Density-matrix conditions for a 10-site piece of the triangular lattice in the attractive Hubbard model

The sites, with one orbital each, lie on a triangular grid:

 1   2
   3   4   5   6
         7       8
           9  10

The 13 nearest-neighbour bonds are 1–2–3–4–5–6, 9–10, 1–3, 2–4, 4–7, 5–7, 6–8, 7–9 and 8–10. The Hamiltonian is H = −t Σ hᵢⱼ + U Σ nᵢ↑nᵢ↓, where hᵢⱼ = Σσ (c†ᵢσ cⱼσ + h.c.) hops along a bond. Here t = 1 and U = −4, so energies are in units of t.

We bound E₀, the lowest energy of this finite lattice model with nine electrons and any spin, by minimizing ⟨H⟩ under conditions that every two-electron density matrix obeys. The dual solutions are verified in interval arithmetic.

Bounds are rounded outwards (lower ones down, upper ones up, after a tiny safety margin that can shift even round values). Gaps, gains and their percentages come from the printed numbers.

The one-electron levels are −2.928, −2, −1.277, −1, 0.277, 1 (three times), 1.928 and 2, so nine free electrons leave an open shell, with one in the orbital at 0.277. The best determinant found gives E₀ ≤ −22.934 and a Lanczos vector of spin 1/2 over 52,920 determinants gives E₀ ≤ −24.396, a correlation energy of 1.462.

Averaged over spin rotations and the four permutations of the sites that preserve H, the one- and two-electron density matrices have 1001 distinct entries, which fix ⟨H⟩ and are tied by ⟨Σnᵢ⟩ = 9 and ⟨c†c(Σnᵢ − 9)⟩ = 0. Condition D asks for ⟨A†A⟩ ≥ 0 for every combination A of products cc, which gives blocks of 55 singlet and 45 triplet pairs. Alone, it lets all 36 electron pairs take the ground state of two electrons with the one-body terms divided by 8. That energy is at least −4.0513 for a singlet and −0.6161 for a triplet, so E₀ ≥ 36×(−4.0513) = −145.8468. This puts 3.90 electrons in one orbital.

Q does the same for c†c†, and G for c†c less a constant, with 100 charge and 100 spin operators. T1 and T2 ask for ⟨A†A + AA†⟩ ≥ 0 with A made of ccc or of c†cc, in which three-electron terms cancel; T2 has 1000 spin-½ and 450 spin-3/2 operators. Symmetry splits the blocks further.

conditions | largest block | seconds | E₀ ≥ | gap/correlation energy
DQ | 28 | 0.8 | −145.030 | 8251%
DG | 46 | 1.6 | −25.768 | 94%
DQG | 46 | 1.8 | −25.566 | 80%
DQG + T1 | 130 | 5.7 | −25.346 | 65%
DQG + T2 terms within a bond | 46 | 1.8 | −25.564 | 80%
DQG + T2 terms on any two sites | 126 | 3.4 | −25.387 | 68%
DQG + T1 + T2 | 396 | 88 | −25.144 | 51%
DQG at Sᶻ = ½, without the spin average | 91 | 20 | −24.902 | 35%

The optima found violate the missing conditions by these lowest eigenvalues, for A with a unit vector of coefficients over distinct products of spin orbitals.

optimum | Q (singlet, triplet) | G (charge, spin) | T1 (spin ½, 3/2) | T2 (spin ½, 3/2)
D | −1.8, −1.8 | −8.7, −14 | −2.4, −2.4 | −14, −14
DQ | imposed | −3.5, −3.5 | −0.50, −0.50 | −3.5, −3.5
DG | −0.14, −0.025 | imposed | −0.14, −0.072 | −0.18, −0.094
DQG | imposed | imposed | −0.067, −0.069 | −0.062, −0.044
DQG + T1 | imposed | imposed | imposed | −0.029, −0.024

A most violated T2 operator at the DQG optimum has 1%, 34% and 65% of its weight on one, two and three sites. Of the 0.422 that T1 and T2 gain together, T1 alone brings 52% and T2 within bonds 0.5%. Taking one block out of DQG lowers its unrounded bound by 119.201 for G's spin block, 0.165 for Q's singlets, 0.131 for G's charge block, 0.047 for D's singlets, 0.003 for D's triplets and 0.002 for Q's triplets. Some of the uncertified optimal moments compare with the symmetry-averaged trial state's as follows.

moment | DQ | DQG | all five | trial state
⟨n₁⟩ | 0.930 | 0.888 | 0.799 | 0.912
⟨n₂⟩ | 0.874 | 0.660 | 0.685 | 0.591
⟨n₄⟩ | 0.862 | 0.879 | 0.817 | 0.951
⟨n₅⟩ | 0.885 | 0.865 | 0.861 | 0.779
⟨n₆⟩ | 0.926 | 1.109 | 1.136 | 1.216
⟨n₁↑n₁↓⟩ | 3.714 | 0.362 | 0.312 | 0.318
⟨n₂↑n₂↓⟩ | 3.487 | 0.217 | 0.225 | 0.159
⟨n₄↑n₄↓⟩ | 3.431 | 0.330 | 0.281 | 0.290
⟨n₅↑n₅↓⟩ | 3.526 | 0.322 | 0.310 | 0.238
⟨n₆↑n₆↓⟩ | 3.696 | 0.461 | 0.474 | 0.473
⟨h₁₂⟩ | 0.092 | 0.873 | 0.880 | 0.967
⟨h₂₃⟩ | 0.092 | 1.048 | 1.036 | 1.047
⟨h₂₄⟩ | 0.112 | 0.708 | 0.679 | 0.697
⟨h₄₅⟩ | 0.108 | 0.793 | 0.834 | 0.858
⟨h₅₆⟩ | 0.125 | 0.948 | 0.891 | 1.000
⟨S₁·S₂⟩ | −0.003 | −0.052 | −0.055 | −0.059
⟨S₂·S₃⟩ | −0.003 | −0.067 | −0.071 | −0.072
⟨S₂·S₄⟩ | −0.006 | −0.032 | −0.035 | −0.032
⟨S₄·S₅⟩ | −0.005 | −0.038 | −0.048 | −0.044
natural occupation 4 | 1.000 | 1.756 | 1.723 | 1.791
natural occupation 5 | 0.942 | 0.831 | 0.743 | 0.996
natural occupation 6 | 0.866 | 0.288 | 0.335 | 0.189

As the electron number N varies, the first three rungs give these lower bounds.

N | best determinant | trial spin | E₀ ≤ | DQ | DG | DQG | last gap/correlation energy
5 | −13.918 | 1/2 | −14.961 | −41.850 | −15.862 | −15.846 | 85%
6 | −16.964 | 0 | −18.394 | −61.698 | −18.584 | −18.559 | 12%
7 | −18.714 | 1/2 | −20.023 | −85.579 | −21.177 | −21.132 | 85%
8 | −21.755 | 0 | −23.272 | −113.423 | −23.661 | −23.597 | 21%
9 | −22.934 | 1/2 | −24.396 | −145.030 | −25.768 | −25.566 | 80%
10 | −25.448 | 0 | −26.878 | −180.001 | −27.578 | −27.335 | 32%
11 | −26.454 | 1/2 | −27.727 | −149.215 | −29.249 | −28.908 | 93%